The Lipkin–Meshkov–Glick model with 20 fermions: bounds from sums of squares

20 fermions occupy two 20-fold levels a distance 30 apart, in the multiplet of largest quasi-spin. They have the pair-scattering term −(S₊² + S₋²)/2 and an exchange term −(S_x² + S_y²). On the 21 states of S = 10, with [S_x, S_y] = iS_z,
H = −2 S_x² + 30 S_z.
Bound the lowest eigenvalue E.

Bounds are rounded outwards (lower ones down, upper ones up). Gaps and percentages come from the printed numbers, unless stated otherwise.

A coherent state along the unit vector n has ⟨S_x²⟩ = 95 n_x² + 5, so ⟨H⟩ = −190 n_x² + 300 n_z − 10. At n = (0.61, 0, −√0.6279), E ≤ −318.41. At the unrounded minimum the curvatures of ⟨H⟩/S are 14.32 and 38.00, so harmonic fluctuations would lower its −318.421 by (√38.00 − √14.32)²/4, to −319.837 (uncertified). With m the projection on the unrounded best n, the states m = 9 and 8 lie 26.2 and 52.1 above m = 10, and |⟨10|H|8⟩| ≈ 8.59. Mixing m ≥ 8 gives E ≤ −319.835, m ≥ 6 gives E ≤ −320.172, m ≥ 2 gives E ≤ −320.537 and m ≥ −6 gives E ≤ −321.620.

Berezin–Lieb. H is an integral over coherent-state projectors, which resolve the identity, of a function found by S_x → 11 n_x and S_x² → 11·11.5 n_x² − 5.5. So E is at least that function's minimum on the sphere. The function is −253 n_x² + 330 n_z + 11. Adding 253 (n² − 1) and completing squares, E ≥ 11 − 253 − 165²/253 ≥ −349.61.

Real squares. Adding 2 times the Casimir S_x² + S_y² + S_z² = 110 gives H + 220 = 2 S_y² + 2 S_z² + 30 S_z. Completing each square, E ≥ −220 − 15²/2 ≥ −332.50. Equality would need the sharp values S_y = 0 and S_z = −7.5, against ΔS_x ΔS_y ≥ |⟨S_z⟩|/2 = 3.75.

Complex squares are positive too, and bring in the commutators:
A = 0.01 S_x − 0.14 iS_y, A†A = 0.0001 S_x² + 0.0196 S_y² + 0.0014 S_z,
B = 2.01 S_z + 14.93, B†B = 4.0401 S_z² + 60.0186 S_z + 222.9049.
With 2.01 times the Casimir,
H + 221.1 = 0.01 S_x² + 2.01 S_y² + 2.01 S_z² + 30 S_z = A†A/0.01 + B†B/2.01 + r S_y² − 14.93²/2.01,
where r = 2.01 − 0.14²/0.01 ≈ 0.050 > 0. So E ≥ −221.1 − 14.93²/2.01 ≥ −332.00.

Diagonalization gives E ≤ −321.63777, which is about 3.22 below the best coherent state's −318.421. Gaps are shares of that 3.22. The ground state's unrounded moments give ⟨A†A/0.01⟩ ≈ 2.1, ⟨B†B/2.01⟩ ≈ 8.2 and ⟨r S_y²⟩ ≈ 0.075. The harmonic estimate is too high by 56%. The best sums of squares of polynomials of degree d in the spin give these bounds, beside the (uncertified) moments of their dual solutions. Each row has its own certificate, which isn't printed, so d = 1 can beat the rounded squares above.
d | operators | E ≥ | gap | ⟨S_x²⟩ | ⟨S_y²⟩ | ⟨S_z²⟩ | ⟨S_z⟩ | time
1 | 4 | −331.98413 | 321% | 54.53 | 0.25 | 55.22 | −7.43 | 20 ms
2 | 9 | −321.82894 | 5.9% | 33.96 | 1.51 | 74.53 | −8.46 | 50 ms
3 | 16 | −321.64028 | 0.078% | 32.87 | 1.50 | 75.63 | −8.53 | 0.2 s
4 | 25 | −321.63778 | 0.00031% | 32.83 | 1.50 | 75.67 | −8.53 | 0.4 s
exact | – | −321.63778 | – | 32.83 | 1.50 | 75.67 | −8.53 | –

For other spins, with the linear terms multiplied by S/10, the energy, that scale and each method's gap are below. The row S = 10 uses the figures above, and the others unrounded ones.
S | E ≤ | scale | Berezin–Lieb | real squares | d = 1 | d = 2
5/2 | −22.31 | 1.02 | 814% | 216% | 186% | 0.014%
5 | −83.49 | 2.25 | 643% | 206% | 187% | 0.43%
10 | −321.63 | 3.22 | 869% | 337% | 321% | 5.9%
20 | −1264.84 | 3.30 | 1717% | 762% | 744% | 32%
40 | −5027.93 | 5.15 | 2183% | 1012% | 1000% | 25%